Searching for the best lower bound from a fixed number of operators: 5 electrons in 4 orbitals of the vinoxy radical with its C1–H5 bond stretched to 1.40 Å

The vinoxy radical (C₂H₃O, SMILES [CH2]C=O, with its heavy atoms numbered from the left), with its C1–H5 bond stretched from 1.07 to 1.40 Å. It lies in the xy plane. We keep 5 electrons in 4 localized ROHF/cc-pVDZ orbitals of the doublet, and freeze the other 18. Filled in the mean field: 1 = p(O), 2 = σ(C1–H5). Half filled: 3 = pz(C1) − pz(O). Empty: 4 = σ*(C1–H5).

Let a_p and b_p remove an up and a down electron from orbital p, and E_pq = a_p†a_q + b_p†b_q. Then H = Σ h_pq E_pq + ½ Σ (pq|rs) (E_pq E_rs − δ_qr E_ps) is defined by these rounded integrals, with h_pq = h_qp and (pq|rs) = (qp|rs) = (rs|pq). Any others are set to zero. That can drop small repulsion integrals, apart from their mean field, which we add to h. With that and the rounding, this H is only a model of the active space. Energies are in millihartree.
h11 = −1881, h22 = −1938, h33 = −1736, h44 = −1408, h12 = 24, h14 = −6, h24 = −166
(11|11) = 751, (11|22) = 178, (11|33) = 282, (11|44) = 185, (22|22) = 600, (22|33) = 397, (22|44) = 573, (33|33) = 479, (33|44) = 403, (44|44) = 594
(13|13) = 5, (14|14) = 3, (23|23) = 27, (24|24) = 158, (34|34) = 20
(11|12) = −6, (11|14) = 34, (11|24) = 31, (22|12) = 5, (22|14) = −17, (22|24) = 9, (33|12) = −5, (33|14) = −2, (33|24) = 105, (44|12) = 5, (44|14) = −17, (44|24) = −2
(12|24) = −8, (13|23) = −2, (13|34) = −2, (14|24) = 4, (23|34) = 20

E₀ is the lowest energy of this finite-basis H for 5 electrons with total spin 1/2. ⟨H⟩ is linear in the moments γ_pq = ⟨E_pq⟩ and Γ(pq|rs) = ⟨E_pq E_rs⟩ − δ_qr γ_ps, the spin-free one- and two-electron reduced density matrices (RDMs). As H is real, we can take the state to be real, with γ_pq = γ_qp and Γ(pq|rs) = Γ(rs|pq) = Γ(qp|sr). Minimizing ⟨H⟩ over all values of the moments that meet a chosen set of necessary conditions is a semidefinite program, and gives a lower bound (the variational 2-RDM method, or bootstrap).

Our operators are the excitations E_pq, the triplet excitations M_pq = √6 b_p†a_q, the singlet pairs S_pq = b_q a_p + b_p a_q, the triplet pairs T_pq = √6 a_q a_p, the hole pairs S† and T†, and c_p = √2 a_p and c†. The square roots only clear fractions. Averaging a state over all directions of its spin leaves γ and Γ unchanged, so we always do so, for trial states too. Then γ and Γ determine the averages of our operators' products. Normal ordering gives
⟨M_pq†M_rs⟩ = 3δ_pr γ_qs − Γ(qp|rs) − 2Γ(qs|rp)
⟨S_pq†S_rs⟩ = Γ(pr|qs) + Γ(ps|qr)
⟨T_pq†T_rs⟩ = Γ(pr|qs) − Γ(ps|qr)
For holes, add 2δ_pq w_rs + 2δ_rs w_pq − δ_ps w_rq − δ_rq w_ps to each Γ(pq|rs), where w = δ − γ.

The N-representability conditions that we impose are:
- Sum rules, two for the number of electrons and one for the total spin: R = Σ γ_pp − 5, R_pq = Σ_r Γ(pq|rr) − 4γ_pq and V = Σ Γ(pq|qp) + 4 are zero.
- Box bounds: 0 ≤ γ_pp ≤ 2, 0 ≤ Γ(pp|qq) ≤ 4, and any other γ is within ±1 and Γ within ±2.
- ⟨A†A⟩ ≥ 0 for each single operator A above.
- The square O†O has ⟨O†O⟩ ≥ 0 for every real combination O of the operators in a chosen basis, so that their moment matrix ⟨A†B⟩ is positive semidefinite. It has a block for each type of operator, and the constant 1 counts as type E. Complete blocks give the P (S, T), Q (S†, T†) and G (E, M) conditions.

This H is small enough to diagonalize, so we do that first. To make a trial state, we take the main kets of the exact lowest state, and optimize and round their amplitudes. This trial state, which we don't normalize, gives an upper bound. In its kets, pq creates the singlet pair a_p†b_q† + a_q†b_p†, pp creates a_p†b_p†, and a lone p creates a_p†.
ψ = 50|11 22 3⟩ − 7|11 44 3⟩ + 3|11 34 2⟩ + |11 24 3⟩
Its energy is U ≈ −6008.988, and its correlation energy, counted from its first ket, is 24. The orbitals hold 2.00, 1.96, 1.00 and 0.04 electrons. By the gap we mean U minus the lower bound, and by a gain or loss a rise or fall of the lower bound. We also solve with complete blocks beforehand, and use that bound and E₀ to judge our progress and decide when to stop.

We start with these operators in the basis:
Complete blocks: S, T
The bound is then −6150.0.

We may add 9 operators, and want the smallest gap. We first choose them greedily. At each step we look for single operators or small groups that would rule out the current minimizer, and shortlist them, mainly by cheap estimates that use ψ. We try each candidate by solving again, and keep the one that raises the bound most per operator. Those that we show or work through are picked afterwards: the winner, and a sample that favours large gains and violations. Choices are made before rounding, and ties or very near ties are broken arbitrarily. Gains, losses and computed bounds follow from the rounded gaps, so a very small gain or loss shows as zero. Moments, matrix entries, weights and other diagnostics are each rounded from unrounded values, so they can disagree in the last digits, or show as zero when small. Numbers are computed in floating point unless they are called proved. Proved bounds are rounded outwards, and the windows between them come from the printed numbers, as do percentages. By the minimizer we mean the optimal moments, taken near their analytic centre if they aren't unique.

The dual solution is a certificate: it writes ⟨H⟩ as the bound plus nonnegative terms, such as weighted squares. A term's slack is its value in ψ, so the slacks add up to the gap and show where the bound, or ψ, falls short. In a tight certificate, an operator's square can therefore have a large weight only if the operator nearly annihilates ψ. A certificate's split into squares isn't unique, so squares that we quote in different places can come from different splits. If a square averages to −v at the minimizer, forcing it up to zero should raise the bound by about kv²/2, where k is its stiffness. A new operator often gains more than that, since it allows other squares too. One extra solve gives the stiffness of every square: 1/k = gᵀ(∇²Φ)⁻¹g, where g is the gradient of that average with respect to the independent moments, and Φ = −μ Σ log det is the interior-point solver's barrier, summed over the blocks and scalar inequalities, at the central path's point with μ = gap/200.

Step 1. The gap is 141.0. We try 22 candidates, and show 6.
The off-diagonal moments that lower the minimizer's energy most, relative to ψ, are Γ(24|33) = −0.65 (−0.02 in ψ; coefficient 210 in ⟨H⟩, counting every term with this moment), γ12 = −1 (0.00 in ψ; coefficient 48 in ⟨H⟩), Γ(24|24) = −0.55 (−0.27 in ψ; coefficient 158 in ⟨H⟩) and γ24 = 0.08 (−0.02 in ψ; coefficient −332 in ⟨H⟩).
add | lowest eigenvector of the enlarged matrix | eigenvalue −v | eigenvector's square in ψ | k | kv²/2 | gain
E21, E22 | 0.9 E21 + 0.4 E22 | −1.0 | 0.79 | 65 | 33 | 15.7
M11, M12, M21 | 0.7 M21 + 0.6 M12 − 0.4 M11 | −6.8 | 0.06 | 0.72 | 17 | 21.9
M12, M22 | 0.7 M12 − 0.7 M22 | −3.6 | 0.01 | 8.3 | 54 | 15.6
S11†, S14† | 0.7 S11† + 0.7 S14† | −1.0 | 0 | 76 | 38 | 35.5
S22†, S33† | 0.7 S22† + 0.7 S33† | −0.89 | 0.038 | 41 | 16 | 8.5
T12†, T14†, T24† | 0.7 T14† − 0.7 T24† − 0.3 T12† | −3.1 | <0.01 | 27 | 130 | 52.6
We keep S11† and S14†. Since S11† puts an electron into the nearly full p(O), it nearly annihilates ψ, and its square averages to about 0 there. The new certificate has S11† in the square of S11† + 0.19 S14†, with weight 120.

Step 2. The gap is 105.5. We try 22 candidates, and show 10.
Slack in each block or other part of the certificate, leaving out any that rounds to zero: single operators 4, S 65, T 37.
The minimizer has Γ(12|12) = 1.73 (0.00 in ψ; coefficient 0 in ⟨H⟩). For A = M12 and B = M21,
⟨A†A⟩ = 3γ22 − 2Γ(11|22) − Γ(12|21) = 0
⟨A†B⟩ = −3Γ(12|12) = −5.18, ⟨B†B⟩ = 3γ11 − 2Γ(11|22) − Γ(12|21) = 0.07
So O = A + B has ⟨O†O⟩ = −10, against 0.1 in ψ.
Adding M12 and M21 would give the enlarged matrix the lowest eigenvalue −5.1, whose eigenvector's square has stiffness 0.49, which suggests a gain of 6.4. They gain 1.9.
Other candidates:
add | eigenvector | −v | in ψ | k | kv²/2 | gain
E12, E22 | E12 + 0.3 E22 | −0.41 | 0.35 | 380 | 32 | 11.1
E21, E22 | 0.9 E21 + 0.4 E22 | −0.76 | 0.62 | 44 | 13 | 10.6
M11, M12, M21 | 0.7 M21 + 0.6 M12 − 0.5 M11 | −7.2 | 0.06 | 0.18 | 4.7 | 3.0
M12, M21, M22 | 0.7 M12 + 0.6 M21 − 0.5 M22 | −7.6 | 0.05 | 0.93 | 27 | 21.4
M12, M22 | 0.7 M12 − 0.7 M22 | −3.8 | 0.01 | 23 | 166 | 18.3
S22† | 0.7 S22† − 0.7 S11† + 0.04 S14† | −3.5 | 0.04 | 1.1 | 6.7 | 3.0
S24† | 0.7 S24† − 0.6 S14† − 0.4 S11† | −0.64 | <0.001 | 25 | 5.1 | 2.5
T12†, T14† | 0.7 T14† − 0.7 T12† | −0.81 | 0 | 80 | 26 | 11.3
T23†, T34† | T23† − 0.3 T34† | −0.22 | 0.37 | 170 | 4.1 | 1.7
We keep M12 and M22.

In tables, O combines the new operators, and perhaps some already in the basis, so that its square has a negative average at the minimizer.

Steps 3 to 7, showing only what we keep:
step | gap | add | O | ⟨O†O⟩ | in ψ | gain
3 | 87.2 | M14 | M12 + 0.9 M14 | −1.4 | 0 | 7.8
4 | 79.4 | S12† | S11† − S12† | −1.4 | 0 | 9.9
5 | 69.5 | M24 | M22 + M24 | −1.4 | 0.16 | 16.2
6 | 53.3 | M42 | M24 + 0.5 M22 − 0.2 M42 | −0.24 | 0.033 | 12.7
7 | 40.6 | M21 | M12 + M21 | −8.7 | 0.13 | 14.3

With 9 operators added, the bound is −6035.26 and the gap is 26.27.

Later choices can make earlier ones redundant, so we next try swaps. We take out each of the added operators in turn, try up to 20 likely others in its place, and list the best of them. For up to seven rounds we make the best swap, unless it gains very little. After the first round, a table may show only the best swap and a random sample of the others.

Swap 1. The gap is 26.27.
Terms with most slack, taking at most one from each block: the square of S33 + 0.91 S44 − 0.58 S24 + 0.53 S22 + … with weight 15 has 10; the square of S22† with weight 31 has 2.4.
take out | gap without it | put in | gap then
M12 | 84.1 | M11 | 55.2
M14 | 67.6 | M11 | 50.5
M21 | 40.6 | M33 | 28.30
M22 | 75.1 | S22† | 64.2
M24 | 67.2 | M33 | 63.9
M42 | 41.9 | M11 | 37.6
S11† | 49.1 | M11 | 21.27
S12† | 60.1 | M11 | 18.73
S14† | 69.8 | M11 | 19.18
Without S12†, the minimizer has Γ(11|12) = 0.70 (0.00 in ψ; coefficient −12 in ⟨H⟩), γ11 = 1.98, γ12 = −0.08, γ22 = 1.88, Γ(11|11) = 1.96, Γ(11|22) = 3.75 and Γ(12|21) = −1.88. For O = M11 + M12,
⟨O†O⟩ = [3γ11 − 3Γ(11|11)] + [3γ22 − 2Γ(11|22) − Γ(12|21)] + 2[3γ12 − 3Γ(11|12)] = 0.06 + 0.02 − 4.68 = −4.60, against 0 in ψ.
We swap S12† for M11.

Swap 2. The gap is 18.73.
take out | gap without it | put in | gap then
M11 | 60.1 | S12† | 26.27
M14 | 74.0 | S12† | 50.5
M21 | 34.8 | M33 | 18.78
M22 | 69.5 | M44 | 58.5
M42 | 37.6 | M33 | 32.6
S11† | 21.29 | M33 | 9.45
Without S11†, the minimizer has Γ(13|32) = 0.94 (0.00 in ψ; coefficient −4 in ⟨H⟩), γ11 = 1.93, γ22 = 1.93, γ33 = 1.05, Γ(11|22) = 3.79, Γ(12|12) = −0.04, Γ(12|21) = −1.90, Γ(12|33) = 0.02 and Γ(33|33) = 0.11. For O = M12 + M21 + 0.9 M33,
⟨O†O⟩ = [3γ22 − 2Γ(11|22) − Γ(12|21)] + [3γ11 − 2Γ(11|22) − Γ(12|21)] + 0.81[3γ33 − 3Γ(33|33)] − 6Γ(12|12) − 3.6[Γ(12|33) + 2Γ(13|32)] = 0.11 + 0.11 + 2.28 + 0.24 − 6.84 = −4.10, against 2.6 in ψ.
We swap S11† for M33.

Swap 3. The gap is 9.45.
Slack by part: single operators 1.3, M 0.8, S 6.9, T 0.5.
Terms with most slack: the square of S33 + 0.41 S44 + 0.31 S22 − 0.11 S14 + … with weight 24 has 6.1.
take out | gap without it | put in | gap then
M11 | 89.4 | S12† | 47.4
M21 | 21.29 | S24† | 17.52
M22 | 72.1 | M44 | 60.7
M24 | 75.3 | S12† | 68.9
M42 | 36.3 | M44 | 30.5
S14† | 9.45 | M44 | 8.39
Without S14†, the minimizer has Γ(11|14) = −0.057 (0.00 in ψ; coefficient 68 in ⟨H⟩), Γ(44|44) = 0.069 (0.038 in ψ), γ11 = 1.932 (2.00 in ψ), γ14 = −0.005, γ44 = 0.069, Γ(11|11) = 1.865, Γ(11|44) = 0.075, Γ(14|41) = −0.069 and Γ(14|44) = 0.003. For O = M44 − 0.6 M11 + 0.6 M14,
⟨O†O⟩ = [3γ44 − 3Γ(44|44)] + 0.36[3γ11 − 3Γ(11|11)] + 0.36[3γ44 − 2Γ(11|44) − Γ(14|41)] + 1.2[Γ(11|44) + 2Γ(14|41)] − 3.6Γ(14|44) − 0.72[3γ14 − 3Γ(11|14)] = 0.000 + 0.072 + 0.045 − 0.076 − 0.011 − 0.112 = −0.082, against 0.016 in ψ.
We swap S14† for M44.

Swap 4. The gap is 8.39.
take out | gap without it | put in | gap then
M11 | 86.4 | M41 | 85.9
M12 | 81.8 | M41 | 77.6
M14 | 88.3 | M41 | 78.7
M21 | 20.57 | M41 | 19.28
M22 | 60.7 | M41 | 59.5
M24 | 73.5 | M41 | 73.4
M33 | 19.88 | M41 | 19.82
M42 | 30.5 | M41 | 29.86
M44 | 9.45 | M41 | 9.44
These swaps would gain very little, if anything, so we stop.

A greedy search favours the blocks that it has already opened. So for each block that lacks more than 4 operators at the start, we also try filling it first, and using the others only once it stops gaining. In both stages we undo any last steps that gain little per operator. These are the operators picked, with the gap after each:
Block E first: E21 and E22 → 125.3; E12 → 123.1; E11 → 111.3; E14 → 78.4; E24 and E33 → 24.09; E42 → 16.51; the constant → 13.89.
Block M first: M11 and M14 → 113.9; M12 and M22 → 84.6; M24 → 53.4; M42 → 37.5; M21 → 21.29; M33 → 9.45; M44 → 8.39.
Block S† first: S11† and S14† → 105.5; S33† → 102.5; S12† and S22† → 83.0; S24† → 69.1; S44† → 61.5; S23† and S34† → 56.1.
Block T† first: T12†, T14† and T24† → 88.4; S12†, S22† and S24† → 58.7; S14† → 44.2; S11† → 22.22; S44† → 15.06.
We also try a beam search, with a tighter shortlist. It extends each basis by only its most promising candidates, and keeps the best four such bases of each size, counting those with equal gaps as one. It picks these, with the gap after each: S11† and S14† → 105.5; S24† → 103.0; S12† and S22† → 73.3; T12† and T14† → 27.51; S44† → 18.36; S33† → 12.83.

We can also work downwards, by completing blocks and then repeatedly dropping the new operators that the certificate needs least, until few enough are left:
blocks completed | new operators | gap with them all | left after pruning | gap
E | 17 | 5.26 | 1, E11, E21, E22, E23, E24, E32, E42, E44 | 44.6
M | 16 | 4.81 | M11, M12, M14, M22, M23, M24, M32, M33, M42 | 17.50
all | 57 | 0.699 | M12, M14, S12†, S22†, S23†, S34†, S44†, T12†, T14† | 91.9
We also try completing block S†, but even that doesn't beat the greedy choice, so we don't prune it.

The best choice that we kept is M11, M12, M14, M21, M22, M24, M33, M42 and M44, with a gap of 8.39 against the greedy 26.27. It has 6 operators in common with the greedy choice.

Completing every block, which gives all of P, Q and G, would leave a gap of 0.699. Adding the T1 and T2 conditions as well, ⟨O†O + OO†⟩ ≥ 0 for every cubic O, would leave 0.200.

For a proof in whole numbers, we take the conditions that we chose, and leave out operators or split blocks wherever that loses little. We then search for whole numbers near their sum-of-squares certificate for 40⟨H⟩, by lattice reduction and simulated annealing, having found nothing good enough for 2⟨H⟩, 4⟨H⟩, 10⟨H⟩ or 20⟨H⟩. Each Gram matrix Z below is given by its lower triangle. It is positive semidefinite, since in Gaussian elimination every pivot is positive, and so Σ Z_AB ⟨A†B⟩ ≥ 0.

M24: 6608
M14: 78 2203
M12: 163 1705 1880
M44: 588 298 215 645
M11: −1005 −466 54 −279 606
M22: 1232 −32 −177 71 −308 302
M42: −942 −42 −45 −84 150 −176 135
M21: 333 −26 12 63 −28 53 −47 39
M33: −466 40 63 −29 89 −99 66 −23 37
Pivots: 6608, 2202, 559, 553, 6.5, 10, 0.18, 14, 0.03

S24: 5493
S33: 400 1004
S44: −1184 200 671
S14: 794 −40 127 523
S22: −136 270 167 14 94
S11: −39 50 30 1 18 5
S12: −96 −40 17 −5 −6 −1 3
Pivots: 5493, 975, 332, 76, 0.33, 1.0, 0.04

Single squares, with |O|² = O†O: 1706|S33†|² + 7170|S24†|² + 311|S22†|² + 4404|S13†|² + 8946|S11†|² + 4532|T13†|²
Sum rules: −29015 R − 1406 R11 − 320 R12 − 80 R14 + 11754 R22 + 7600 R24 + 3928 R33 + 12131 R44 + 342 V
Subtract the averages of all these from 40⟨H⟩. For example, these coefficients of 40⟨H⟩ split as follows:
γ24: −13280 = 17118 (M) − 30400 (sum rules) + 2 (remainder)
Γ(11|24): 2480 = −5110 (M) − 10 (S) + 7600 (sum rules)
Γ(13|31): 200 = −356 (M) − 128 (single squares) + 684 (sum rules)
Γ(22|24): 720 = −6336 (M) − 544 (S) + 7600 (sum rules)
Γ(23|32): 1080 = 396 (M) + 684 (sum rules)
Γ(23|34): 1600 = 1600 (M)
Γ(24|24): 6320 = 5652 (M) + 668 (S)
Γ(24|33): 8400 = 800 (M) + 7600 (sum rules)
Γ(24|42): 6320 = −7027 (M) + 5493 (S) + 7170 (single squares) + 684 (sum rules)
Γ(34|43): 800 = 116 (M) + 684 (sum rules)
The remainder is −240635 − 2γ12 − 2γ14 − 26γ22 + 2γ24 + 21γ44 − 9Γ(11|22) + Γ(33|33) + 3Γ(33|44), which by the box bounds is at least −240729.
So E₀ ≥ −240729/40. The computed bound was −6017.38, so this shorter proof gives up 0.85.

With the trial state, we have proved −6018.23 ≤ E₀ ≤ −6008.98, a window of 9.25, or 39% of ψ's correlation energy. Our earlier diagonalization gave E₀ ≈ −6009.19, so the lower bound is off by 9.04 and the upper by 0.21.